Temple's bound or Lehmann's? 5 electrons in 4 orbitals of the radical C=[C]O with its C1–H5 bond stretched to 2.50 Å

The radical C₂H₃O (SMILES C=[C]O, with its heavy atoms numbered from the left), with its C1–H5 bond stretched from 1.07 to 2.50 Å. We keep 5 electrons in 4 atom-centred combinations of ROHF/cc-pVDZ orbitals of the doublet, and freeze the other 18. They are 1 = p(O), 2 = sp(C1→H5), 3 = s(H5), 4 = sp(C2).
H = Σ h_pq E_pq + ½ Σ (pq|rs) (E_pq E_rs − δ_qr E_ps), where E_pq = a†_p↑ a_q↑ + a†_p↓ a_q↓. It is defined by these rounded integrals, in millihartree, with h_pq = h_qp and (pq|rs) = (qp|rs) = (rs|pq). Any others are small, and are set to zero.
h11 = −1965, h22 = −1376, h33 = −1105, h44 = −1589, h12 = 6, h13 = −2, h14 = 61, h23 = −57, h24 = −74, h34 = 7
(11|11) = 744, (11|22) = 203, (11|33) = 121, (11|44) = 341, (22|22) = 624, (22|33) = 259, (22|44) = 309, (33|33) = 581, (33|44) = 166, (44|44) = 620
(12|12) = 1, (14|14) = 5, (23|23) = 7, (24|24) = 6, (34|34) = 1
(11|12) = 1, (11|14) = −6, (11|23) = −3, (11|24) = 1, (11|34) = −3, (22|14) = 4, (22|23) = −22, (22|24) = −3, (22|34) = 3, (33|14) = 2, (33|23) = −15, (33|24) = −4, (33|34) = 11, (44|12) = −1, (44|13) = 1, (44|14) = 2, (44|23) = −7, (44|24) = −8, (44|34) = 3
(12|24) = 1, (14|24) = −1, (23|34) = −1

The aim is a narrow proved window on the lowest doublet level. The exact low levels and their states were computed first, by diagonalization. No proof relies on them, but they were used to pose the problem, and help to choose where to start, which bounds to try or keep and when to stop. A ket such as |2uud⟩ is the normalized, spin-adapted configuration with those occupations n1, n2, …, where u and d are single electrons that raise and lower the running spin by ½ (Condon–Shortley phases, creators in orbital order). Numbers are shown rounded, so 0.00 need not be exactly zero, and bounds are rounded outwards. Any number whose inputs aren't all shown comes from unrounded values, and a list of the lowest or largest may stop within a tie.

Setting up
E₁ ≤ E₂ ≤ … are the levels of H on the 20 doublet configurations of 5 electrons.
Measure energies from ⟨2udu|H|2udu⟩ = −5194.5. The mean field of |2udu⟩, F_pq = h_pq + Σ_r n_r [(pq|rr) − ½(pr|rq)], has F11 = −559, F22 = −97.5, F33 = −151.5, F44 = −130.5, F14 = 61.5, F23 = −88.5, F24 = −81 and F34 = 11, with the rest at most 6.5 in size.
The lowest diagonal energies:
  ⟨2uud|H|2uud⟩ = −2(23|23) + (24|24) + (34|34) = −2·7 + 6 + 1 = −7
  |2udu⟩ at 0
  ⟨20u2|H|20u2⟩ = F44 − F22 + ½(22|22) + ½(44|44) − (22|44) − 1.5(23|23) + ½(24|24) = −130.5 + 97.5 + ½·624 + ½·620 − 309 − 1.5·7 + ½·6 = 272.5 (sp(C1→H5) → sp(C2))
  |202u⟩ at 282.5

A trial state for E₁
Let ψ be the normalized lowest state in a trial space of selected configurations, with the mean μ (an upper bound), the residual r = (H − μ)ψ and the variance σ² = |r|². Select |2udu⟩. Then μ = 0.0 and σ² = 42100. Adding a configuration f, with residual r and Δ = H_ff − μ, should lower μ by the second-order gain √(Δ²/4 + r²) − Δ/2 ≈ r²/Δ. Each addition cancels its share of σ², but brings new residuals.
Candidates to add:
  |220u⟩ (s(H5) → sp(C1→H5)): r = −130, Δ = 390.5, gain 39, share 40%
  |2uud⟩: r = 4.33, Δ = −7, gain 9.1, share 0.04%
  |202u⟩ (sp(C1→H5) → s(H5)): r = −120, Δ = 282.5, gain 44, share 34%
  |20u2⟩: r = 60, Δ = 272.5, gain 13, share 9%
Add |220u⟩, |202u⟩ and |20u2⟩, the best three of these for μ. Then μ = −82.7 and σ² = 8270. If the first level is E and the second is at least β > μ, then ⟨(H − E)(H − β)⟩ ≥ 0 gives Temple's bound E ≥ μ − σ²/(β − μ), whose last term is the loss.

How many states to follow
The eigenvalues θ₁ ≤ θ₂ ≤ … of H in a trial space of selected configurations (Ritz values) bound the levels from above. Their unit vectors φ_k, with the largest coefficient positive, have residuals r_k = (H − θ_k)φ_k outside that space. Select |2uud⟩, |2udu⟩, |2u20⟩, |220u⟩, |202u⟩, |20u2⟩, |22u0⟩ and |udu2⟩. Their matrix's lower triangle:
  |2uud⟩: −7
  |2udu⟩: 4.33, 0
  |2u20⟩: 18.4, −10.6, 403.5
  |220u⟩: 0, −130, 1, 390.5
  |202u⟩: 0, −120.2, −79, 7, 282.5
  |20u2⟩: 101.65, 60.1, 0, 0, −15, 272.5
  |22u0⟩: 96.8, 54.4, 100, 7, 0, 6, 338.5
  |udu2⟩: 52.8, 30.5, 0, 0, 0, 8.5, 1.4, 391
The lowest Ritz values are −105.8, −51.05, 235.5 and 307.9, and |r₁|² = 3210. As no β can pass θ₂, Temple's bound for φ₁ must lose at least 3210/55 = 58. Lehmann's bound is Temple's for m states at once. If level m + 1 is at least β > θ_m, then levels 1 to m are at least the eigenvalues, in order, of the matrix L_kl = θ_k δ_kl − r_k·r_l/√((β − θ_k)(β − θ_l)).
Up to E₅, the exact levels have gaps of over 25 above E₁, E₂ and E₃. A proof was sought for each. To show Lehmann's bound, the gap above E₂ was picked, by comparing the results for two or more states, leaving out any that needed a longer proof. For comparison, first follow one state.

A lower bound on E₂
Bounds on E₂ were sought with two model spaces from a greedy search, and the one below was picked by its result. Another on E₂ reached β = −84 (computed), but the simpler proof is kept. Gershgorin's theorem, with positive weights w, comes from a square (w_g c_f ± w_f c_g)² in the amplitudes of each two coupled configurations. Outside a chosen model space, it puts H above the diagonal matrix G_f = H_ff − R_f/w_f, with R_f = Σ |H_fg| w_g over the others outside. If the model space has m configurations, then by min-max level m + 1 is at least the lowest row G_f.
Take |2udu⟩ as the model space. Equal weights give:
  |2uud⟩: −7 − (101.65 to |20u2⟩ + 96.8 to |22u0⟩ + 52.8 to |udu2⟩ + 67.8 to 6 others) = −326.05
  |20u2⟩: 272.5 − (102 to |2uud⟩ + 77 to |2u02⟩ + 15 to |202u⟩ + 17.4 to 5 others) = 61
  |uud2⟩: 396 − (118 to |u202⟩ + 109 to |u022⟩ + 75 to |u2du⟩ + 101 to 4 others) = −7
The other 16 rows are at least −4. So E₂ ≥ −327. No weights can lift every row above a configuration's second-order energy, the lowest root of t = H_ff − Σ H_fg²/(H_gg − t), since each neighbour g needs w_g ≥ |H_fg| w_f/(H_gg − t). The lowest root, for |2uud⟩, is t = −7 − 102²/(272.5 − t) − 97²/(338.5 − t) − 53²/(391 − t) − … = −69. The true limit for weights is −81 (computed), the lowest level outside the model space if every coupling is made negative. To reach a target t, start at w = 1 and keep raising each weight to the first whole number above R_f/(H_ff − t).
Take the target t = −95, which bisection finds to be the highest multiple of 5 that weights of up to 20 reach. One row falls short, needing 319/88 = 3.6 for |2uud⟩. The weights settle at 19 for |2uud⟩; 6 for |20u2⟩ and |22u0⟩; 4 for |udu2⟩; 3 for |uud2⟩, |2u20⟩ and |u2ud⟩; 2 for 6 more; 1 elsewhere. For example:
  |2uud⟩: −7 − (102·6 to |20u2⟩ + 97·6 to |22u0⟩ + 404 to 7 others)/19 = −91
  |22u0⟩: 338.5 − (96.75·19 to |2uud⟩ + 100·3 to |2u20⟩ + 381 to 7 others)/6 = −81
So E₂ ≥ −95.

A trial state for E₁
Select |2uud⟩, |2udu⟩, |2u20⟩, |220u⟩, |202u⟩, |20u2⟩, |22u0⟩ and |udu2⟩. Then μ = −105.8 and σ² = 3210. Here ψ = 0.78|2udu⟩ + 0.43|2uud⟩ + 0.24|202u⟩ − 0.22|20u2⟩ − 0.21|22u0⟩ + 0.20|220u⟩ − 0.09|udu2⟩ + …. With β = −95, E₁ ≥ −105.84 − 3212/10.84 = −403.
Now follow two states.

A lower bound on E₃
Take |2udu⟩ and |2uud⟩ as the model space. Equal weights give:
  |20u2⟩: 272.5 − (77 to |2u02⟩ + 15 to |202u⟩ + 8.5 to |udu2⟩ + 8.9 to 4 others) = 163
  |202u⟩: 282.5 − (79 to |2u20⟩ + 61 to |u022⟩ + 15 to |20u2⟩ + 20.4 to 6 others) = 107
  |uud2⟩: 396 − (117.6 to |u202⟩ + 109 to |u022⟩ + 75.3 to |u2du⟩ + 69.6 to 3 others) = 24.5
  |uu2d⟩: 577 − (108 to |u022⟩ + 104 to |u2ud⟩ + 102 to |u220⟩ + 188 to 7 others) = 75
The other 14 rows are at least 89. So E₃ ≥ 24. The lowest root, for |2u20⟩, is t = 403.5 − 79²/(282.5 − t) − 100²/(338.5 − t) − 77²/(577 − t) − … = 213. The true limit for weights is 164 (computed).
Take the target t = 160, which bisection finds to be the highest multiple of 20 that weights of up to 99 reach. Seven rows fall short, the worst needing 175/122.5 = 1.4 for |202u⟩, 245/178.5 = 1.4 for |22u0⟩ and 371/236 = 1.6 for |uud2⟩. The weights settle at 42 for |202u⟩; 40 for |2u20⟩; 38 for |22u0⟩; 28 for |uud2⟩; 24 for |u022⟩; 23 for |udu2⟩ and |uu2d⟩; 3 to 22 for 10 more; 1 elsewhere. For example:
  |202u⟩: 282.5 − (79·40 to |2u20⟩ + 61·24 to |u022⟩ + 469 to 7 others)/42 = 161
  |2u20⟩: 403.5 − (100·38 to |22u0⟩ + 79·42 to |202u⟩ + 2554 to 7 others)/40 = 162
So E₃ ≥ 160.

Trial states for E₁
Select |2uud⟩, |2udu⟩, |2u20⟩, |220u⟩, |202u⟩, |20u2⟩, |22u0⟩ and |udu2⟩, and follow two states. Then θ = (−105.8, −51.0) and |r|² = (3210, 3060). Here φ₁ = 0.78|2udu⟩ + 0.43|2uud⟩ + 0.24|202u⟩ − 0.22|20u2⟩ + …; φ₂ = 0.83|2uud⟩ − 0.46|2udu⟩ − 0.18|202u⟩ − 0.18|20u2⟩ + …. With β = 160, L11 = −105.8 − 3210/266 = −117.9, L22 = −51.05 − 3060/211 = −65.55 and L12 = 1030/√(266·211) = 4.3. Its eigenvalues give E₁ ≥ −118.3 and E₂ ≥ −65.2. From here, aim for a window of at most 10 on E₁.
Large residuals:
  |2u02⟩: H_ff = 445.5, r₁ = 0.22·77 + 0.20·83 − 0.78·4.9 + 0.43·8.6 + … = 34, r₂ = 12
  |uud2⟩: H_ff = 396, r₁ = −28, r₂ = 0.83·31.5 + 0.458·54.6 + 0.064·6.1 = 51.5
  |u022⟩: H_ff = 623.5, r₁ = −0.24·61 − 0.089·63 + 0.079 = −20, r₂ = 7.0
Add |2u02⟩, the best one of these for the window on E₁. Then θ = (−108.1, −51.4) and |r|² = (1960, 2960). With β = 160, L11 = −108.08 − 1960/268 = −115.4, L22 = −51.35 − 2955.64/211.35 = −65.335 and L12 = 1436/√(268·211.35) = 6.0. Its eigenvalues give E₁ ≥ −116.2 and E₂ ≥ −64.7. Instead, |uud2⟩ gives θ = (−107.6, −56.7), |r|² = (3060, 1170), E₁ ≥ −119.1; |u022⟩ gives θ = (−106.4, −51.1), |r|² = (3040, 3120), E₁ ≥ −118.3.

Result
The states that were shown but not kept give E₂ ≤ −56.7. Here φ₁ = 0.77|2udu⟩ + 0.44|2uud⟩ + 0.24|202u⟩ − 0.24|20u2⟩ + …; φ₂ = 0.82|2uud⟩ − 0.47|2udu⟩ − 0.19|202u⟩ − 0.18|20u2⟩ + ….
So E₁ lies in [−116.2, −108], a window of 8.2. Also E₂ lies in [−64.7, −56.7]. Diagonalization gives E₁ = −112.7, E₂ = −58.7 and E₃ = 203 (computed). Even with the exact E₂ as β, Temple's bound for φ₁ would lose 1960/49 = 40.